Li₃Be¹²⁺ as a triangle with a tail: a lower bound from the local energy of a combination of Slater functions

An electron moves around these fixed nuclei, with positions (x, y, z) in bohr:
  1: charge 4 at (0.13, 0, 0)
  2: charge 3 at (−0.74, 0.5, 0)
  3: charge 3 at (−0.74, −0.5, 0)
  4: charge 3 at (1.15, 0, 0)
E is the ground-state energy. In atomic units, without the constant repulsion between the nuclei, H = −∇²/2 + V, where V is the sum over the nuclei of −(charge)/(distance from the nucleus). Write Δ for ∇².
A variational calculation with many Gaussians gives E ≈ −17.09 (computed). The task is to prove a lower bound without a basis set.

Terms that are alike share a coefficient, and are written as sums:
  Σ is over all the nuclei
  Σ_A is over nucleus 1
  Σ_B is over nuclei 2 and 3
  Σ_C is over nucleus 4
  Σ_K is over the pairs (1, 2) and (1, 3), 1.0 apart
  Σ_L is over the pair (1, 4), 1.0 apart
  Σ_M is over the pair (2, 3), 1.0 apart
  Σ_T is over the triple (1, 2, 3)
Inside a sum, a, b and d are the electron's distances from the first, second and third nucleus. So |∇a| = 1 and Δa = 2/a, and c = ∇a·∇b is the cosine of the angle between the directions to the two nuclei. Also r² = x² + y² + z².

For a positive function P, which may have cusps but no kink across a surface, the local energy of φ = P is
  W = Hφ/φ = V − ΔP/(2P).
For any state ψ, integration by parts gives ⟨ψ|H − W|ψ⟩ = ∫|∇ψ − ψ∇φ/φ|²/2 ≥ 0, so E ≥ inf W (Barta's inequality). If P is a linear combination of fixed functions, W ≥ a given bound is one linear constraint on the coefficients for each point, so the best bound comes from linear programs, and needs no integrals. Only a few constraints are active. Adding a multiple of f to P changes W at the rate ((V − W)f − Δf/2)/P. The sum of these rates, weighted by the active constraints' Lagrange multipliers, is the rate at which the best bound starts to change, so it gives the coefficient's sign. The exception is an f that outgrows P far away, as a negative coefficient would then make P negative. Limits are for ε → 0⁺. Where W diverges, the constraint is that its leading coefficient is not negative, and the rates are those of that coefficient. The rates use the printed coefficients. Multipliers and optimized values are only computed. The multipliers add up to 1, apart from those where W diverges, and negligible ones are left out. “Proved” means that P > 0 and W ≥ the bound were verified for all configurations by interval arithmetic on boxes, with 1/r as a coordinate far away, and with each pole bounded through its coefficient. Proved bounds are rounded down, and the gaps and their percentages come from the bounds and E as printed.

Far away, W tends to −k²/2 if P falls off as exp(−kr), so the bound can only approach E if k ≤ √(−2E) ≈ 5.85. Start with equal orbitals on all the nuclei, P = Σ(exp(−5a)). At a nucleus, W has a pole with coefficient 5/P minus the charge. For one nucleus of each kind:
  nucleus 1: P ≈ 1.019, coefficient 0.907
  nucleus 2: P ≈ 1.013, coefficient 1.936
  nucleus 4: P ≈ 1.006, coefficient 1.970
No pole is negative, and E ≥ −23.2 is proved, which leaves a gap of 6.1 to the computed E. W is lowest at (−0.39, 0, 0), 0.52 from nucleus 1, which is constraint (1).

Each new term comes from a scan of simple ones, with exponents and constants sized from the variational calculation. Every candidate in turn is added, with all the coefficients roughly optimized, and is set aside if that fails or makes them very large. One of the rest is picked by how close its bound comes to the computed E, with a penalty for a long formula. The other candidates shown are sampled afterwards, favouring those that gain, but leaving out any that beat it or nearly tie. Pairs of the candidates shown are tried too, though some may be skipped. A pair is kept only if it looks clearly better than those tried that include the term picked and have no tiny coefficient. The search also tries dropping a term that it added earlier. These tries are reported only when they are adopted.

Round 1. About 110 candidates are tried for a term βf, including these:
  f = Σ_B(a³ exp(−5a)), Δf = Σ_B((12a − 40a² + 25a³) exp(−5a)). It outgrows P far away, so β ≥ 0.
  f = Σ_L((a − b)² exp(−2.5a − 2.5b)), Δf = Σ_L((4(a − b)/a − 5(a − b)²/a − 4(a − b)/b − 5(a − b)²/b + 4(1 − c) + 12.5(1 + c)(a − b)²) exp(−2.5a − 2.5b)).
  f = Σ_K((b² − a²) exp(−10b)), Δf = Σ_K((20a²/b − 60b − 100a² + 40ac + 100b²) exp(−10b)).
  f = Σ_K(exp(−a − 4b)), Δf = Σ_K((−2/a − 8/b + 17 + 8c) exp(−a − 4b)).
  f = Σ_K(exp(−5a − 2.5b)), Δf = Σ_K((−10/a − 5/b + 31.25 + 25c) exp(−5a − 2.5b)).
  f = Σ_K((a + b) exp(−2.5a − 2.5b)), Δf = Σ_K((2/a − 5(a + b)/a + 2/b − 5(a + b)/b − 10(1 + c) + 12.5(1 + c)(a + b)) exp(−2.5a − 2.5b)). It outgrows P far away, so β ≥ 0.
With all the coefficients optimized again:
  f | rate at (1) | best β | bound
  Σ_B(a³ exp(−5a)) | 1.0 | 5.8 | −20.8
  Σ_L((a − b)² exp(−2.5a − 2.5b)) | 0.0045 | no gain (meaning under about 1% of what is left to gain)
  Σ_K((b² − a²) exp(−10b)) | 0.40 | 0.28 | −23.1
  Σ_K(exp(−a − 4b)) | 3.6 | 1.7 | −20.9
  Σ_K(exp(−5a − 2.5b)) | 1.7 | 2.2 | −21.6
  Σ_K((a + b) exp(−2.5a − 2.5b)) | 6.9 | 2.2 | −20.4
Keep Σ_K((a + b) exp(−2.5a − 2.5b)), so that P = Σ(exp(−5a)) + β Σ_K((a + b) exp(−2.5a − 2.5b)).
With β = 2, E ≥ −20.4 is proved, which leaves a gap of 3.3.

Round 2. About 110 candidates are tried for a term γf, including these:
  f = Σ_L(exp(−2.5a − 5b)), Δf = Σ_L((−5/a − 10/b + 31.25 + 25c) exp(−2.5a − 5b)).
  f = Σ_C(a³ exp(−5a)), Δf = Σ_C((12a − 40a² + 25a³) exp(−5a)). It outgrows P far away, so γ ≥ 0.
  f = Σ_M(ab exp(−2.5a − 2.5b)), Δf = Σ_M((2a/b + 2b/a − 5a(2 + c) − 5b(2 + c) + 2c + 12.5ab(1 + c)) exp(−2.5a − 2.5b)). It outgrows P far away, so γ ≥ 0.
  f = Σ_C(a exp(−5a)), Δf = Σ_C((2/a − 20 + 25a) exp(−5a)).
  f = Σ_L(ab exp(−5a − 5b)), Δf = Σ_L((2a/b + 2b/a − 10a(2 + c) − 10b(2 + c) + 2c + 50ab(1 + c)) exp(−5a − 5b)).
With all the coefficients optimized again:
  f | best γ | bound
  Σ_L(exp(−2.5a − 5b)) | 1.1 | −19.4
  Σ_C(a³ exp(−5a)) | 3.6 | −19.5
  Σ_M(ab exp(−2.5a − 2.5b)) | no gain
  Σ_C(a exp(−5a)) | 1.7 | −19.9
  Σ_L(ab exp(−5a − 5b)) | 9.2 | −19.3
Keep Σ_L(ab exp(−5a − 5b)), so that P = Σ(exp(−5a)) + β Σ_K((a + b) exp(−2.5a − 2.5b)) + γ Σ_L(ab exp(−5a − 5b)).
With γ = 9 and β = 1.3, E ≥ −19.4 is proved, which leaves a gap of 2.3.
At the optimum, the active constraints are:
  (1) (−0.09, 0, 0), 0.22 from nucleus 1: multiplier 0.99
  (2) (0.55, 0, 0), 0.42 from nucleus 1: multiplier 0.01

Round 3. So far k = 5. Try other values in P = Σ(exp(−ka)) + β Σ_K((a + b) exp(−0.5ka − 0.5kb)) + γ Σ_L(ab exp(−5a − 5b)), optimizing the coefficients for each:
  k = 4.2: −20.35
  k = 4.6: −19.68
  k = 5: −19.32
  k = 5.4: −19.18
  k = 5.8: −20.37
Keep k = 5.4, so that P = Σ(exp(−5.4a)) + β Σ_K((a + b) exp(−2.7a − 2.7b)) + γ Σ_L(ab exp(−5a − 5b)).
With γ = 30 and β = 2.5, E ≥ −19.2 is proved, which leaves a gap of 2.1.
At the optimum, the active constraints are:
  (1) (0.73, 0, 0.67), 0.79 from nucleus 4: multiplier 0.71
  (2) (0.34, 0, 0), 0.21 from nucleus 1: multiplier 0.29

Round 4. About 110 candidates are tried for a term δf, including these:
  f = Σ_L(exp(−5.4a)/(1 + b)), Δf = Σ_L((−10.8/(a(1 + b)) + 29.16/(1 + b) − 2/(b(1 + b)²) + 10.8c/(1 + b)² + 2/(1 + b)³) exp(−5.4a)).
  f = Σ_L((a − b) exp(−5.4a)), Δf = Σ_L((2/a − 10.8(a − b)/a − 2/b + 10.8(c − 1) + 29.16(a − b)) exp(−5.4a)).
  f = y² exp(−10√(0.1 + r²)), Δf = (2 + 100r²y²/(0.1 + r²) + 10r²y²/((0.1 + r²)√(0.1 + r²)) − 70y²/√(0.1 + r²)) exp(−10√(0.1 + r²)).
  f = Σ_A(a exp(−5.4a)), Δf = Σ_A((2/a − 21.6 + 29.16a) exp(−5.4a)).
  f = Σ_B(a² exp(−10a)), Δf = Σ_B((6 − 60a + 100a²) exp(−10a)).
  f = Σ_L((b² − a²) exp(−10b)), Δf = Σ_L((20a²/b − 60b − 100a² + 40ac + 100b²) exp(−10b)).
With all the coefficients optimized again:
  f | rates at (1), (2) | weighted sum | best δ | bound
  Σ_L(exp(−5.4a)/(1 + b)) | −0.18, 2.0 | 0.45 | 0.21 | −19.10
  Σ_L((a − b) exp(−5.4a)) | 0.80, 3.5 | 1.6 | 0.038 | −19.12
  y² exp(−10√(0.1 + r²)) | −0.00079, −0.018 | −0.0058 | −7.3 | −19.14
  Σ_A(a exp(−5.4a)) | 0.65, 0.71 | 0.67 | 0.57 | −18.89
  Σ_B(a² exp(−10a)) | −0.00017, −0.0013 | −0.00050 | no gain
  Σ_L((b² − a²) exp(−10b)) | 0.16, −0.0045 | 0.11 | 0.30 | −19.15
Keep Σ_A(a exp(−5.4a)), so that P = Σ(exp(−5.4a)) + β Σ_K((a + b) exp(−2.7a − 2.7b)) + γ Σ_L(ab exp(−5a − 5b)) + δ Σ_A(a exp(−5.4a)).
With δ = 0.5, γ = 20 and β = 2.3, E ≥ −18.93 is proved, which leaves a gap of 1.8.
At the optimum, the active constraints are:
  (1) (0.743, 0.006, 0.622), 0.74 from nucleus 4: multiplier 0.92
  (2) (−0.82, 0, 0), 0.51 from nuclei 2 and 3: multiplier 0.08
  (3) (0.13 + ε, 0, 0), on nucleus 1: the coefficient of 1/ε in W, multiplier 0.63

Round 5. About 110 candidates are tried for a term ηf, including these:
  f = z² exp(−10√(0.1 + r²)), Δf = (2 + 100r²z²/(0.1 + r²) + 10r²z²/((0.1 + r²)√(0.1 + r²)) − 70z²/√(0.1 + r²)) exp(−10√(0.1 + r²)).
  f = Σ_A(exp(−5.4a)), Δf = Σ_A((29.16 − 10.8/a) exp(−5.4a)).
  f = Σ_C(exp(−5.4a)/(1 + a)), Δf = Σ_C((−10.8/(a(1 + a)) + 29.16/(1 + a) − 2/(a(1 + a)²) + 10.8/(1 + a)² + 2/(1 + a)³) exp(−5.4a)).
  f = Σ_B(exp(−5.4a)/(1 + a)), Δf = Σ_B((−10.8/(a(1 + a)) + 29.16/(1 + a) − 2/(a(1 + a)²) + 10.8/(1 + a)² + 2/(1 + a)³) exp(−5.4a)).
  f = Σ_L(exp(−4.32a − 1.08b)), Δf = Σ_L((−8.64/a − 2.16/b + 1.1664(17 + 8c)) exp(−4.32a − 1.08b)).
  f = Σ_M(exp(−2.7a − 2.7b)), Δf = Σ_M((−5.4/a − 5.4/b + 14.58(1 + c)) exp(−2.7a − 2.7b)).
With all the coefficients optimized again:
  f | rates at (1), (2), (3) | weighted sum | best η | bound
  z² exp(−10√(0.1 + r²)) | −0.0034, −0.00056, 0 | −0.0032 | −9.2 | −18.86
  Σ_A(exp(−5.4a)) | −0.32, −0.17, 1.1 | 0.39 | 3.8 | −18.59
  Σ_C(exp(−5.4a)/(1 + a)) | −0.71, −0.00037, −0.0061 | −0.66 | −0.67 | −18.78
  Σ_B(exp(−5.4a)/(1 + a)) | −0.012, −1.7, −0.013 | −0.16 | −0.67 | −18.80
  Σ_L(exp(−4.32a − 1.08b)) | 0.49, −0.060, 0.077 | 0.49 | 0.15 | −18.85
  Σ_M(exp(−2.7a − 2.7b)) | −0.0080, 2.8, −0.013 | 0.21 | 0.34 | −18.85
Keep Σ_A(exp(−5.4a)), so that P = Σ(exp(−5.4a)) + β Σ_K((a + b) exp(−2.7a − 2.7b)) + γ Σ_L(ab exp(−5a − 5b)) + δ Σ_A(a exp(−5.4a)) + η Σ_A(exp(−5.4a)).
With η = 4, δ = 5.3, γ = 50 and β = 4.3, E ≥ −18.6 is proved, which leaves a gap of 1.5.
At the optimum, the active constraints are:
  (1) (0.89, 0.47, 0.37), 0.65 from nucleus 4: multiplier 0.95
  (2) (−0.75, 0, 0), 0.50 from nuclei 2 and 3: multiplier 0.05
  (3) (0.13 + ε, 0, 0), on nucleus 1: the coefficient of 1/ε in W, multiplier 0.49

Round 6. About 100 candidates are tried for a term ζf, including these:
  f = Σ_B(exp(−5.4a)/(1 + a)).
  f = Σ_C(a² exp(−5.4a)), Δf = Σ_C((6 − 32.4a + 29.16a²) exp(−5.4a)). It outgrows P far away, so ζ ≥ 0.
  f = Σ_L(exp(−2.7a − 5.4b)), Δf = Σ_L((−5.4/a − 10.8/b + 7.29(5 + 4c)) exp(−2.7a − 5.4b)).
  f = Σ_K(b exp(−5.4a)), Δf = Σ_K((2/b − 10.8b/a + 29.16b − 10.8c) exp(−5.4a)).
  f = exp(−5.4√(0.1 + r²)), Δf = (29.16r²/(0.1 + r²) + 5.4r²/((0.1 + r²)√(0.1 + r²)) − 16.2/√(0.1 + r²)) exp(−5.4√(0.1 + r²)).
  f = Σ_K((b² − a²) exp(−10b)).
  f = Σ_M(exp(−2.7a − 5.4b) + exp(−5.4a − 2.7b)), Δf = Σ_M((−5.4/a − 10.8/b + 7.29(5 + 4c)) exp(−2.7a − 5.4b) + (−10.8/a − 5.4/b + 7.29(5 + 4c)) exp(−5.4a − 2.7b)).
With all the coefficients optimized again:
  f | rates at (1), (2), (3) | weighted sum | best ζ | bound
  Σ_B(exp(−5.4a)/(1 + a)) | −0.0035, −1.1, −0.0032 | −0.060 | −0.57 | −18.56
  Σ_C(a² exp(−5.4a)) | 1.1, −0.0016, −0.0030 | 1.0 | 2.3 | −17.78
  Σ_L(exp(−2.7a − 5.4b)) | −0.087, −0.00017, −0.00095 | −0.083 | −1.7 | −18.47
  Σ_K(b exp(−5.4a)) | −0.012, −0.20, 0.50 | 0.22 | 0.41 | −18.49
  exp(−5.4√(0.1 + r²)) | −0.042, −0.12, −0.11 | −0.10 | −0.54 | −18.53
  Σ_K((b² − a²) exp(−10b)) | −0.000030, 0.67, −0.000063 | 0.033 | no gain
  Σ_M(exp(−2.7a − 5.4b) + exp(−5.4a − 2.7b)) | −0.00018, 0.90, −0.00042 | 0.045 | no gain
Keep Σ_C(a² exp(−5.4a)), so that P = Σ(exp(−5.4a)) + β Σ_K((a + b) exp(−2.7a − 2.7b)) + γ Σ_L(ab exp(−5a − 5b)) + δ Σ_A(a exp(−5.4a)) + η Σ_A(exp(−5.4a)) + ζ Σ_C(a² exp(−5.4a)).
With ζ = 2.3, η = 7, δ = 7.3, γ = 110 and β = 10, E ≥ −17.8 is proved, which leaves a gap of 0.71.
At the optimum, the active constraints are:
  (1) (−0.13, 0, 0), 0.26 from nucleus 1: multiplier 0.85
  (2) (0.63, 0, 0.5), 0.71 from nucleus 1: multiplier 0.11
  (3) (0.94, 0, 0), 0.21 from nucleus 4: multiplier 0.04
  (4) (0.13 + ε, 0, 0), on nucleus 1: the coefficient of 1/ε in W, multiplier 0.68

Round 7. About 100 candidates are tried for a term κf, including these:
  f = Σ_L(exp(−5.4a − 2.7b)), Δf = Σ_L((−10.8/a − 5.4/b + 7.29(5 + 4c)) exp(−5.4a − 2.7b)).
  f = Σ_B(exp(−5.4a)/(1 + a)).
  f = x exp(−10√(0.1 + r²)), Δf = (100r²x/(0.1 + r²) + 10r²x/((0.1 + r²)√(0.1 + r²)) − 50x/√(0.1 + r²)) exp(−10√(0.1 + r²)).
  f = Σ_L(exp(−5.4a)/(1 + b)).
  f = Σ_T(exp(−1.8a − 1.8b − 1.8d)).
  f = Σ_C(a exp(−5.4a)), Δf = Σ_C((2/a − 21.6 + 29.16a) exp(−5.4a)).
With all the coefficients optimized again:
  f | rates at (1), (2), (3), (4) | weighted sum | best κ | bound
  Σ_L(exp(−5.4a − 2.7b)) | −0.036, −0.016, 0.11, 0.0095 | −0.022 | −1.8 | −17.75
  Σ_B(exp(−5.4a)/(1 + a)) | −0.076, −0.0036, −0.0015, −0.0019 | −0.066 | −0.24 | −17.77
  x exp(−10√(0.1 + r²)) | −0.064, −0.0035, −0.0019, −0.0018 | −0.056 | −4.2 | −17.63
  Σ_L(exp(−5.4a)/(1 + b)) | −0.10, −0.062, −0.077, 0.074 | −0.045 | −1.3 | −17.72
  Σ_T(exp(−1.8a − 1.8b − 1.8d)) | 0.034, −0.0091, −0.0088, −0.0064 | 0.023 | 7.3 | −17.61
  Σ_C(a exp(−5.4a)) | −0.0049, 0.077, 0.90, −0.0018 | 0.039 | 0.71 | −17.77
Keep Σ_T(exp(−1.8a − 1.8b − 1.8d)), so that P = Σ(exp(−5.4a)) + β Σ_K((a + b) exp(−2.7a − 2.7b)) + γ Σ_L(ab exp(−5a − 5b)) + δ Σ_A(a exp(−5.4a)) + η Σ_A(exp(−5.4a)) + ζ Σ_C(a² exp(−5.4a)) + κ Σ_T(exp(−1.8a − 1.8b − 1.8d)).
With κ = 7, ζ = 4, η = 5, δ = 6, γ = 80 and β = 4.4, E ≥ −17.63 is proved, which leaves a gap of 0.54.

Round 8. About 100 candidates are tried for a term νf, including these:
  f = Σ_L((a + b) exp(−2.7a − 2.7b)), Δf = Σ_L((2/a − 5.4(a + b)/a + 2/b − 5.4(a + b)/b − 10.8(1 + c) + 14.58(1 + c)(a + b)) exp(−2.7a − 2.7b)).
  f = Σ_L(a exp(−5.4b)), Δf = Σ_L((2/a − 10.8a/b + 29.16a − 10.8c) exp(−5.4b)).
  f = x exp(−10√(0.3 + r²)), Δf = (100r²x/(0.3 + r²) + 10r²x/((0.3 + r²)√(0.3 + r²)) − 50x/√(0.3 + r²)) exp(−10√(0.3 + r²)).
  f = Σ_L(exp(−2.7a − 2.7b)/(a + b)), Δf = Σ_L((−5.4/(a(a + b)) − 5.4/(b(a + b)) + 14.58(1 + c)/(a + b) − 2/(a(a + b)²) − 2/(b(a + b)²) + 10.8(1 + c)/(a + b)² + 4(1 + c)/(a + b)³) exp(−2.7a − 2.7b)).
  f = x exp(−10√(0.1 + r²)).
  f = Σ_L(exp(−4.32a − 1.08b)).
With all the coefficients optimized again:
  f | best ν | bound
  Σ_L((a + b) exp(−2.7a − 2.7b)) | 2.6 | −17.51
  Σ_L(a exp(−5.4b)) | −0.35 | −17.61
  x exp(−10√(0.3 + r²)) | −63 | −17.51
  Σ_L(exp(−2.7a − 2.7b)/(a + b)) | 3.0 | −17.58
  x exp(−10√(0.1 + r²)) | −10 | −17.48
  Σ_L(exp(−4.32a − 1.08b)) | no gain
Keep x exp(−10√(0.1 + r²)), so that P = Σ(exp(−5.4a)) + β Σ_K((a + b) exp(−2.7a − 2.7b)) + γ Σ_L(ab exp(−5a − 5b)) + δ Σ_A(a exp(−5.4a)) + η Σ_A(exp(−5.4a)) + ζ Σ_C(a² exp(−5.4a)) + κ Σ_T(exp(−1.8a − 1.8b − 1.8d)) + νx exp(−10√(0.1 + r²)).
With ν = −10, κ = 4, ζ = 4, η = 5, δ = 6.1, γ = 90 and β = 5.06, E ≥ −17.5 is proved, which leaves a gap of 0.41.

In all, P = Σ(exp(−5.4a)) + 5.06 Σ_K((a + b) exp(−2.7a − 2.7b)) + 90 Σ_L(ab exp(−5a − 5b)) + 6.1 Σ_A(a exp(−5.4a)) + 5 Σ_A(exp(−5.4a)) + 4 Σ_C(a² exp(−5.4a)) + 4 Σ_T(exp(−1.8a − 1.8b − 1.8d)) − 10x exp(−10√(0.1 + r²))
gives E ≥ −17.5. The gap is 2.4% of the binding energy, −E.